Two-electron density-matrix bounds for thionyl fluoride (SOF₂), (6e, 6o)

The model geometry is Cs, with these bond lengths in Å: each S–F 1.62; S–O 1.44. Angles: F1–S–F2 93°, F1–S–O 107°. H is the Coulomb Hamiltonian of 6 electrons in the 6 natural orbitals of a ¹A′ CASSCF/cc-pVDZ solution, with 18 inner orbitals (12 a′, 6 a″) kept full. This finite model is defined by its integrals in double precision, and its lower bounds say nothing about the continuum.

Orbitals (Cs labels; main atomic weights; outer means beyond the valence shells):
1 (a′): σ(S–O); O 2p 55%, S 3p 30%
2 (a′): σ(S–F); F 2p 62%, S 3p 17%
3 (a″): σ(S–F); F 2p 78%, S 3p 13%
4 (a′): σ*(S–F, S–O); S 3p 37%, F 2p 23%, S 3s 17%
5 (a″): mixed; S 3p 45%, F 2p 16%, non-valence 28%
6 (a′): partly outer

The determinant Φ with occupations |222000⟩ lies at −671.1930 hartree. E is H's lowest singlet eigenvalue, in millihartree (mEh) from there, and −E will be called the correlation energy. How closely does each positivity condition bound E, and what does it forbid?

Energy bounds are rounded outwards (lower ones down, upper ones up). The gaps and percentages that follow come from the printed numbers, and are rounded down where marked ≥.

⟨H⟩ is linear in the one- and two-electron density matrices (the moments), so its minimum under conditions that every state obeys is a lower bound, here certified in interval arithmetic. The minimizing moments are called the optimum. With annihilators a, occupations n = a†a and their total N, ⟨B†B⟩ ≥ 0 for any linear combination B of monomials aa (D), a†a† (Q) or a†a (G). For aaa (T1) or a†aa (T2), the three-electron terms cancel in ⟨B†B + BB†⟩ ≥ 0. The moments are spin-invariant, and obey the sum rules ⟨X(N − 6)⟩ = ⟨XS_z⟩ = 0 for X = 1 or a†a. So the 6 electrons form 6 singlet and 9 triplet pairs, as do the 6 holes. The 204 distinct moments fill blocks of these sizes.
operators | A′ | A″
D, Q, spin 0 | 13 | 8
D, Q, spin 1 | 7 | 8
G, spin 0 | 20 | 16
G, spin 1 | 20 | 16
T1, spin 1/2 | 36 | 34
T1, spin 3/2 | 8 | 12
T2, spin 1/2 | 112 | 104
T2, spin 3/2 | 44 | 46

H couples Φ by V = 185 mEh to a function with occupations |211110⟩ that lies Δ = 2222 above it, so those two alone reach about Δ/2 − √(V² + Δ²/4) = −15. Full CI (95 ¹A′ functions) gives a state Ψ with the leading weights |222000⟩ 0.965, |211110⟩ 0.010, |202200⟩ 0.0040, |220200⟩ 0.0036, |220020⟩ 0.0028, |022101⟩ 0.0027 and occupations 1.983, 1.974, 1.973, 0.036, 0.022, 0.012. Ψ proves E ≤ −66.8674 and is numerically exact, so a lower bound's gap to that is its own slack. Among cheaper upper bounds, CISD (31 functions) gives −65.46, CISDT (64 functions) gives −65.58 and CISDTQ (89 functions) gives −66.8606.

In the ladder, Pauli caps each spin orbital at one electron. An eigenvalue is the least value of a condition's mean square over B with coefficients of norm 1, and the last column has those below −10⁻⁵ of the next two conditions, at each optimum.
conditions | E ≥ | gap | gap over −E | seconds | eigenvalues
D | −1779 | 1712.1326 | 2560% | 0.02 | Q −2.0, G −6.0
D+Pauli | −1580 | 1513.1326 | 2263% | 0.01 | Q −1.0, G −1.5
DQ | −102.5 | 35.6326 | 53% | 0.02 | G −0.092, T1 −0.038
DG | −67.908 | 1.0406 | 1.6% | 0.04 | Q −0.015, T1 −0.012
DQG | −67.548 | 0.6806 | 1.0% | 0.04 | T1 −0.00092, T2 −0.0014
DQG+T1 | −66.9788 | 0.1114 | 0.17% | 0.08 | T2 −0.00007
DQG+T2 | −66.8711 | 0.0037 | 0.0055% | 0.4 | –
DQG+T1+T2 | −66.8709 | 0.0035 | 0.0052% | 0.4 | –

D alone lets orbital 3 [σ(S–F)] hold 2.93 electrons, and Pauli closes 12% of the D gap.

The D+Pauli optimum violates Q, for example on orbitals 2, 3 [σ(S–F)]. Take B₁ = a†₂↑a†₂↓ and B₂ = a†₃↑a†₃↓.
rounded mean of | Ψ | D+Pauli
B₁†B₁ = (1−n₂↑)(1−n₂↓) = 1 − n₂↑ − n₂↓ + n₂↑n₂↓ | 0.006 | 0.276
B₂†B₂ = (1−n₃↑)(1−n₃↓) = 1 − n₃↑ − n₃↓ + n₃↑n₃↓ | 0.007 | −0.004
B₁†B₂ = a₂↓a₂↑a†₃↑a†₃↓ = a†₃↑a†₃↓a₂↓a₂↑ | 0.006 | −0.860
The last column's −0.004 for B₂ is already impossible, and the cross term makes it worse. For B = B₁ + B₂, ⟨B†B⟩ = 0.276 − 0.004 − 2×0.860 = −1.448, against 0.025 in Ψ. In all, Q closes 98% of the D+Pauli gap. Imposing this 2×2 block alone gives E ≥ −1483, or 6.6% of the gain from Q. All of Q on these 2 orbitals gives E ≥ −1289, or 20% of that gain.

The DQ optimum violates G, for example on orbitals 2, 3 [σ(S–F)]. Take B₁ = a†₂↑a₃↓ and B₂ = a†₃↑a₂↓.
rounded mean of | Ψ | DQ
B₁†B₁ = (1−n₂↑)n₃↓ = n₃↓ − n₂↑n₃↓ | 0.007 | −0.004
B₂†B₂ = n₂↓(1−n₃↑) = n₂↓ − n₂↓n₃↑ | 0.008 | −0.004
B₁†B₂ = a†₃↓a₂↑a†₃↑a₂↓ = −a†₃↑a†₃↓a₂↓a₂↑ | −0.006 | −0.011
The last column's −0.004 for B₁ is already impossible, and the cross term makes it worse. For B = B₁ + B₂, ⟨B†B⟩ = −0.004 − 0.004 − 2×0.011 = −0.030, against 0.003 in Ψ. In all, G closes 98% of the DQ gap. Imposing this 2×2 block alone gives E ≥ −97.1, or 15% of the gain from G. All of G on these 2 orbitals gives E ≥ −92.7, or 28% of that gain.

The DG optimum violates Q, for example on orbitals 3 [σ(S–F)], 4 [σ*(S–F, S–O)] and 5 [mixed]. Take B₁ = a†₅↑a†₅↓, B₂ = a†₄↑a†₄↓ and B₃ = a†₃↑a†₃↓.
rounded mean of | Ψ | DG
B₁†B₁ = (1−n₅↑)(1−n₅↓) = 1 − n₅↑ − n₅↓ + n₅↑n₅↓ | 0.983 | 0.984
B₂†B₂ = (1−n₄↑)(1−n₄↓) = 1 − n₄↑ − n₄↓ + n₄↑n₄↓ | 0.974 | 0.974
B₃†B₃ = (1−n₃↑)(1−n₃↓) = 1 − n₃↑ − n₃↓ + n₃↑n₃↓ | 0.007 | 0.003
B₁†B₂ = a₅↓a₅↑a†₄↑a†₄↓ = a†₄↑a†₄↓a₅↓a₅↑ | 0.006 | 0.007
B₁†B₃ = a₅↓a₅↑a†₃↑a†₃↓ = a†₃↑a†₃↓a₅↓a₅↑ | −0.054 | −0.064
B₂†B₃ = a₄↓a₄↑a†₃↑a†₃↓ = a†₃↑a†₃↓a₄↓a₄↑ | −0.060 | −0.057
For B = B₁ + B₂ + 12B₃, the last column gives ⟨B†B⟩ = 0.984 + 0.974 + 144×0.003 + 2×0.007 − 24×0.064 − 24×0.057 = −0.500, against 0.241 in Ψ. In all, Q closes 35% of the DG gap. Imposing this 3×3 block alone gives E ≥ −67.900, or 2.2% of the gain from Q. All of Q on these 3 orbitals gives E ≥ −67.899, or 2.5% of that gain.

The DQG optimum violates T1, for example on orbitals 3 [σ(S–F)], 4 [σ*(S–F, S–O)], 5 [mixed] and 6 [partly outer]. Take B₁ = a₆↑a₅↑a₃↓ and B₂ = a₅↑a₄↑a₃↓ (braces are anticommutators).
rounded mean of | Ψ | DQG
{B₁†, B₁} = n₃↓n₅↑n₆↑ + (1−n₃↓)(1−n₅↑)(1−n₆↑) = 1 − n₃↓ − n₅↑ − n₆↑ + n₃↓n₅↑ + n₃↓n₆↑ + n₅↑n₆↑ | 0.00694 | 0.00638
{B₂†, B₂} = n₃↓n₄↑n₅↑ + (1−n₃↓)(1−n₄↑)(1−n₅↑) | 0.00071 | 0.00007
{B₁†, B₂} = −[n₃↓n₅↑ − (1−n₃↓)(1−n₅↑)]a†₆↑a₄↑ = (1 − n₃↓ − n₅↑)a†₆↑a₄↑ | 0.00217 | 0.00158
In the last column the cross term's size exceeds the Cauchy–Schwarz limit √(0.00638×0.00007) = 0.00067. For B = B₁ − 3B₂, ⟨B†B + BB†⟩ = 0.00638 + 9×0.00007 − 6×0.00158 = −0.00247, against 0.00031 in Ψ. In all, T1 closes 84% of the DQG gap. Imposing this 2×2 block alone gives E ≥ −67.535, or 2.3% of the gain from T1. All of T1 on these 4 orbitals gives E ≥ −67.534, or 2.5% of that gain.

The DQG optimum violates T2, for example on orbitals 4 [σ*(S–F, S–O)], 5 [mixed] and 6 [partly outer]. Take B₁ = a†₅↓a₆↑a₅↑ and B₂ = a†₅↓a₅↑a₄↑.
rounded mean of | Ψ | DQG
{B₁†, B₁} = n₅↑(1−n₅↓)n₆↑ + (1−n₅↑)n₅↓(1−n₆↑) = n₅↓ − n₅↑n₅↓ + n₅↑n₆↑ − n₅↓n₆↑ | 0.00558 | 0.00519
{B₂†, B₂} = n₄↑n₅↑(1−n₅↓) + (1−n₄↑)(1−n₅↑)n₅↓ | 0.00059 | 0.00008
{B₁†, B₂} = −[n₅↑(1−n₅↓) − (1−n₅↑)n₅↓]a†₆↑a₄↑ = −(n₅↑ − n₅↓)a†₆↑a₄↑ | 0.00176 | 0.00137
In the last column the cross term's size exceeds the Cauchy–Schwarz limit √(0.00519×0.00008) = 0.00064. For B = B₁ − 3B₂, ⟨B†B + BB†⟩ = 0.00519 + 9×0.00008 − 6×0.00137 = −0.00231, against 0.00033 in Ψ. In all, T2 closes 99.5% of the DQG gap. Imposing this 2×2 block alone gives E ≥ −67.526, or 3.3% of the gain from T2. All of T2 on these 3 orbitals gives E ≥ −67.510, or 5.6% of that gain.

T2 closes 97% of the DQG+T1 gap. Its eigenvalue −0.00007 at that optimum belongs to B = 0.29 n₆↑a₄↑ − 0.25 n₄↓a₄↑ + 0.24 a†₂↓a₅↓a₃↑ + 0.23 n₅↑a₄↑ + 0.22 a†₄↓a₅↓a₅↑ + …

The optima's moments, here and above, are uncertified. In this selection, n with no arrow counts both spins, and S is an orbital's spin.
rounded mean of | Ψ | DQG+T1+T2 | DQG+T1 | DQG | DQ
n₁ | 1.983 | 1.983 | 1.983 | 1.983 | 1.977
n₂ | 1.974 | 1.974 | 1.973 | 1.973 | 1.973
n₃ | 1.973 | 1.973 | 1.973 | 1.973 | 1.973
n₄ | 0.036 | 0.036 | 0.036 | 0.036 | 0.027
n₅ | 0.022 | 0.022 | 0.022 | 0.022 | 0.027
n₆ | 0.012 | 0.012 | 0.012 | 0.013 | 0.022
a†₄↑a†₄↓a₂↓a₂↑ | −0.063 | −0.063 | −0.063 | −0.067 | −0.066
a†₄↑a†₄↓a₃↓a₃↑ | −0.060 | −0.060 | −0.060 | −0.059 | −0.055
a†₅↑a†₅↓a₃↓a₃↑ | −0.054 | −0.054 | −0.054 | −0.063 | −0.095
S₂·S₃ | −0.009 | −0.009 | −0.009 | −0.008 | −0.007
S₄·S₅ | −0.008 | −0.008 | −0.008 | −0.008 | −0.004

So −66.8709 ≤ E ≤ −66.8674. CISD provably holds at least 65.46/67.548 ≥ 96.9% of the correlation energy by DQG, and 65.46/66.8709 ≥ 97.8% by DQG+T1+T2.